The spinless Salpeter equation for two massless quarks in a Cornell potential with a Gaussian contact term

In the continuum in three dimensions (ħ = c = 1, r in GeV⁻¹), H = 2|p| + V(r), with V = −0.5/r + 0.18r − 0.6e^(−r²). Bound the lowest level E for ℓ = 0, 1 and 2. Gaps are relative to the kinetic energy.

Bounds are rounded outwards (lower ones down, upper ones up); bounds from φ may have an extra margin. Gaps and other percentages come from the printed numbers.

Two local substitutes for the root give lower bounds. One is Herbst's inequality, which in the sector ℓ is |p| ≥ C/r with C = 2Γ(ℓ/2 + 1)²/Γ(ℓ/2 + ½)². The other uses that the square root is operator monotone: for any φ(r), p² ≥ M = φ′ + (2ℓ + 2)φ/r − φ², so H ≥ V + 2√M if M ≥ 0. From above, the root lies below each tangent (p² + μ²)/(2μ), which gives a Schrödinger operator, and Ritz's method can take it exactly in momentum space. All bounds are proved in interval arithmetic. Brackets show the gap to the best bound on the other side.

For ℓ = 0, where the kinetic energy is about 0.897 (uncertified):
- With C = 2/π, V + 2C/r ≥ 0.7178, with its minimum at r ≈ 1.3, so E ≥ 0.717 (41%).
- φ = 0.5/r gives M = 0.25/r² and E ≥ 0.449 (71%), tightest at r ≈ 0.86.
- φ = 0.07/r + 0.92/(2 + r) gives M = 0.0651/r² + 1.7112/(r(2 + r)) − 1.7664/(2 + r)² and E ≥ 0.783 (34%), tightest at r ≈ 1.1.
- φ = 0.07/r + 0.7/(2 + r) + 0.12r e^(−0.5r) gives M = 0.0651/r² + 1.302/(r(2 + r)) + 0.3432e^(−0.5r) − 0.06r e^(−0.5r) − 1.19/(2 + r)² − 0.168r e^(−0.5r)/(2 + r) − 0.0144r²e^(−r) and E ≥ 0.837 (28%), tightest at r ≈ 2.9.
- The best φ solves a Klein–Gordon problem: a validated node count shows p² ≥ max(0.917 − V, 0)²/4, so E ≥ 0.917 (19%).
- The tangent μ = 0.43 adds 0.43 to the level of p²/0.43 + V, at most 0.7726, so E ≤ 1.203 (32%).
- The radial function e^(−0.52r) has ⟨V⟩ ≈ 0.2074 and ⟨p²⟩ = 0.2704, so Jensen's inequality would put its kinetic term below 1.0400. Its momentum density, ∝ p²/(p² + 0.2704)⁴, gives about 0.8828, so E ≤ 1.091 (19%).
- Polynomials of 4, 6 and 8 terms times e^(−0.8r) give E ≤ 1.08893, 1.08820 and 1.08812 (2.8 s).
So 0.917 ≤ E ≤ 1.08812, a gap of 19%. The last Ritz step gained under 0.1% of that.

For ℓ = 1, where the kinetic energy is about 0.973 (uncertified):
- With C = π/2, V + 2C/r ≥ 1.3791, with its minimum at r ≈ 3.8, so E ≥ 1.379 (29%).
- φ = 1.5/r gives M = 2.25/r² and E ≥ 1.341 (33%), tightest at r ≈ 3.7.
- φ = 0.4/r + 0.15r e^(−0.2r) gives M = 1.04/r² + 0.63e^(−0.2r) − 0.03r e^(−0.2r) − 0.0225r²e^(−0.4r) and E ≥ 1.536 (13%), tightest at r ≈ 4.0.
- φ = 0.8/r + 0.137r e^(−0.2r) − 0.8r e^(−r) gives M = 1.76/r² + 0.4658e^(−0.2r) − 0.0274r e^(−0.2r) − 0.018769r²e^(−0.4r) − 2.72e^(−r) + 0.8r e^(−r) + 0.2192r²e^(−1.2r) − 0.64r²e^(−2r) and E ≥ 1.572 (9.6%), tightest at r ≈ 4.8.
- The best φ gives E ≥ 1.621 (4.6%).
- The tangent μ = 0.49 adds 0.49 to the level of p²/0.49 + V, at most 1.2405, so E ≤ 1.731 (11%).
- The radial function r e^(−0.54r) has ⟨V⟩ ≈ 0.6929 and ⟨p²⟩ = 0.2916, so Jensen's inequality would put its kinetic term below 1.0800. Its momentum density, ∝ p⁴/(p² + 0.2916)⁶, gives about 0.9778, so E ≤ 1.671 (5.1%).
- Polynomials of 4, 6 and 8 terms times r e^(−0.8r) give E ≤ 1.66580, 1.66556 and 1.66556 (2.7 s).
So 1.621 ≤ E ≤ 1.66556, a gap of 4.6%. The last Ritz step gained under 0.1% of that.

For ℓ = 2, where the kinetic energy is about 1.13 (uncertified):
- With C = 8/π, V + 2C/r ≥ 1.818, with its minimum at r ≈ 5.1, so E ≥ 1.81 (22%).
- φ = 2.5/r gives M = 6.25/r² and E ≥ 1.79 (24%), tightest at r ≈ 5.0.
- φ = 4.4/r − 4.78e^(−0.5r) gives M = 2.64/r² + 13.384e^(−0.5r)/r + 2.39e^(−0.5r) − 22.8484e^(−r) and E ≥ 1.988 (6.3%), tightest at r ≈ 2.2 and 6.3.
- φ = 4.98/r − 4.3e^(−0.5r) − 0.37r e^(−0.5r) gives M = 0.0996/r² + 17.028e^(−0.5r)/r + 3.2452e^(−0.5r) + 0.185r e^(−0.5r) − 18.49e^(−r) − 3.182r e^(−r) − 0.1369r²e^(−r) and E ≥ 2.006 (4.7%), tightest at r ≈ 2.9 and 6.3.
- The best φ gives E ≥ 2.037 (1.9%).
- The tangent μ = 0.57 adds 0.57 to the level of p²/0.57 + V, at most 1.5411, so E ≤ 2.112 (6.6%).
- The radial function r² e^(−0.61r) has ⟨V⟩ ≈ 0.9304 and ⟨p²⟩ = 0.3721, so Jensen's inequality would put its kinetic term below 1.2200. Its momentum density, ∝ p⁶/(p² + 0.3721)⁸, gives about 1.1362, so E ≤ 2.067 (2.7%).
- Polynomials of 4, 6 and 8 terms times r² e^(−0.6r) give E ≤ 2.05885, 2.05877 and 2.05871 (2.8 s).
So 2.037 ≤ E ≤ 2.05871, a gap of 1.9%. The last Ritz step gained 0.28% of that.

The step from ℓ = 0 to ℓ = 1 is therefore between 0.53 and 0.75 GeV.